The zero-point energy of springs on an infinite decorated chain of three sites per cell

Each site has a position x and a momentum p = −i∂/∂x. H is the sum of h over all shifts of the site numbers by multiples of 3. Enclose the ground-state energy per cell, e₀, for
  (a) 2h = p₁² + p₂² + p₃² + 2x₁² + 4x₂² + 3x₃² + (x₁ − x₂)² + (x₁ − x₃)² + 2(x₁ − x₅)² + 2(x₂ − x₆)² + (x₃ − x₅)²
  (b) 2h = p₁² + p₂² + p₃² + 3x₁² + x₂² + 3x₃² + (x₁ − x₂)² + (x₁ − x₃)² + (x₁ − x₅)² + (x₂ − x₆)² + (x₃ − x₅)²

Bounds are rounded outwards (lower ones down, upper ones up), and the rounded matrix W has its diagonal lowered where the proof needs it. Percentages come from the rounded numbers as printed.

(a) The potential is xᵀKx/2, with K = {K₁₁ = 6, K₁₂ = −1, K₁₃ = −1, K₁₅ = −2, K₂₂ = 10, K₂₆ = −2, K₃₃ = 7, K₃₅ = −1}, symmetric and periodic, with traces taken per cell. Dropping the springs gives e₀ ≥ 1 + √2/2 + √3/2 ≥ 2.5731, and a product of Gaussians gives e₀ ≤ ½Σ√Kᵢᵢ = √6/2 + √7/2 + √10/2 ≤ 4.1288. The exact answer is ½ tr √K, so let W be a rounded, symmetric √K. With A = ∇ + Wx and R = K − W², 2H = A†·A + ΣWᵢᵢ + xᵀRx. If R is diagonally dominant then R ⪰ 0, and ½ tr W is a lower bound. The energy of the state exp(−xᵀWx/2) exceeds that by ¼ tr(RW⁻¹), which is at most (tr R)/(4w) if W ⪰ w > 0.

Take W = {W₁₁ = 2.2, W₁₂ = −0.2, W₁₃ = −0.2, W₁₅ = −0.4, W₂₂ = 2.9, W₂₆ = −0.4, W₃₃ = 2.4, W₃₅ = −0.2}.
Then R = {R₁₁ = 0.92, R₁₂ = 0.02, R₁₃ = −0.16, R₁₄ = −0.08, R₁₆ = −0.08, R₁₉ = −0.16, R₂₂ = 1.19, R₂₃ = −0.04, R₂₄ = −0.08, R₂₅ = −0.08, R₂₆ = 0.12, R₂₈ = −0.08, R₃₃ = 1, R₃₄ = −0.04, R₃₅ = −0.02, R₃₉ = −0.08}, whose diagonal dominates by 0.22, 0.59, 0.22. So e₀ ≥ 3.75. Gershgorin's discs give w = 1.4, and e₀ ≤ 3.75 + 3.11/(4·1.4) = 2411/560 ≤ 4.3054, which does not improve on the earlier upper bound.

Keeping only the entries with |i − j| ≤ 6, take W = {W₁₁ = 2.3, W₁₂ = −0.18, W₁₃ = −0.22, W₁₄ = −0.02, W₁₅ = −0.38, W₁₆ = −0.02, W₂₂ = 3.02, W₂₄ = −0.02, W₂₅ = −0.02, W₂₆ = −0.36, W₂₈ = −0.02, W₃₃ = 2.5, W₃₅ = −0.2, W₃₉ = −0.02}.
Then R = {R₁₁ = 0.4832, R₁₂ = −0.0656, R₁₃ = −0.0276, R₁₄ = 0.0156, R₁₅ = −0.03, R₁₆ = 0.0268, R₁₇ = −0.008, R₁₈ = −0.0228, R₁₉ = −0.1416, R₁,₁₁ = −0.0076, R₁,₁₂ = −0.0004, R₂₂ = 0.5312, R₂₃ = −0.0584, R₂₄ = 0.0124, R₂₅ = 0.048, R₂₆ = −0.0288, R₂₇ = −0.0044, R₂₈ = 0.0408, R₂₉ = −0.0076, R₂,₁₀ = −0.0004, R₂,₁₁ = −0.0008, R₂,₁₂ = −0.0144, R₂,₁₄ = −0.0004, R₃₃ = 0.5308, R₃₄ = −0.0408, R₃₅ = 0.006, R₃₆ = −0.0044, R₃₇ = −0.0084, R₃₈ = −0.004, R₃₉ = 0.028, R₃,₁₁ = −0.008, R₃,₁₅ = −0.0004}, whose diagonal dominates by 0.0472, 0.0808, 0.0924. So e₀ ≥ 3.91. Gershgorin's discs give w = 1.44, and e₀ ≤ 3.91 + 1.5452/(4·1.44) ≤ 4.1783, which does not improve on the earlier upper bound.

Hence 3.91 ≤ e₀ ≤ 4.1288, a gap of 14% of the upper bound on what the springs add (4.1288 − 2.5731 = 1.5557). Numerically (uncertified) e₀ ≈ 4.0592, so the lower bound has 68% of the slack.

(b) Now K = {K₁₁ = 6, K₁₂ = −1, K₁₃ = −1, K₁₅ = −1, K₂₂ = 5, K₂₆ = −1, K₃₃ = 6, K₃₅ = −1}. Without springs, e₀ ≥ 1/2 + √3 ≥ 2.2320, and a product of Gaussians gives e₀ ≤ ½Σ√Kᵢᵢ = √5/2 + √6 ≤ 3.5676.

Take W = {W₁₁ = 2.2, W₁₂ = −0.2, W₁₃ = −0.2, W₁₅ = −0.2, W₂₂ = 1.9, W₂₆ = −0.2, W₃₃ = 2.2, W₃₅ = −0.2}.
Then R = {R₁₁ = 1.04, R₁₂ = −0.18, R₁₃ = −0.16, R₁₄ = −0.04, R₁₅ = −0.22, R₁₆ = −0.04, R₁₉ = −0.04, R₂₂ = 1.23, R₂₃ = −0.04, R₂₄ = −0.04, R₂₅ = −0.04, R₂₆ = −0.18, R₂₈ = −0.04, R₃₃ = 1.04, R₃₄ = −0.04, R₃₅ = −0.22, R₃₉ = −0.04}, whose diagonal dominates by 0.24, 0.19, 0.24. So e₀ ≥ 3.15. Gershgorin's discs give w = 1.1, and e₀ ≤ 3.15 + 3.31/(4·1.1) = 1717/440 ≤ 3.9023, which does not improve on the earlier upper bound.

Keeping only the entries with |i − j| ≤ 6, take W = {W₁₁ = 2.32, W₁₂ = −0.22, W₁₃ = −0.22, W₁₄ = −0.02, W₁₅ = −0.22, W₁₆ = −0.02, W₂₂ = 2.06, W₂₃ = −0.02, W₂₄ = −0.02, W₂₅ = −0.02, W₂₆ = −0.22, W₂₈ = −0.02, W₃₃ = 2.3, W₃₄ = −0.02, W₃₅ = −0.22, W₃₉ = −0.02}.
Then R = {R₁₁ = 0.4704, R₁₂ = −0.0592, R₁₃ = −0.0416, R₁₄ = 0.0312, R₁₅ = −0.0944, R₁₆ = 0.0348, R₁₇ = −0.0052, R₁₈ = −0.0176, R₁₉ = −0.0532, R₁,₁₁ = −0.0044, R₁,₁₂ = −0.0004, R₂₂ = 0.5604, R₂₃ = 0.0252, R₂₄ = 0.0256, R₂₅ = 0.02, R₂₆ = −0.0588, R₂₇ = −0.0096, R₂₈ = 0.0292, R₂₉ = −0.0056, R₂,₁₀ = −0.0004, R₂,₁₁ = −0.0008, R₂,₁₂ = −0.0088, R₂,₁₄ = −0.0004, R₃₃ = 0.5628, R₃₄ = 0.0388, R₃₅ = −0.1028, R₃₆ = −0.0176, R₃₇ = −0.0092, R₃₈ = −0.0096, R₃₉ = 0.0432, R₃,₁₀ = −0.0004, R₃,₁₁ = −0.0088, R₃,₁₅ = −0.0004}, whose diagonal dominates by 0.008, 0.0288, 0.0424. So e₀ ≥ 3.34. Gershgorin's discs give w = 1.06, and e₀ ≤ 3.34 + 1.5936/(4·1.06) = 9847/2650 ≤ 3.7159, which does not improve on the earlier upper bound.

Hence 3.34 ≤ e₀ ≤ 3.5676, a gap of 17% of the upper bound on what the springs add (3.5676 − 2.232 = 1.3356). Numerically e₀ ≈ 3.5138, so the lower bound has 76% of the slack.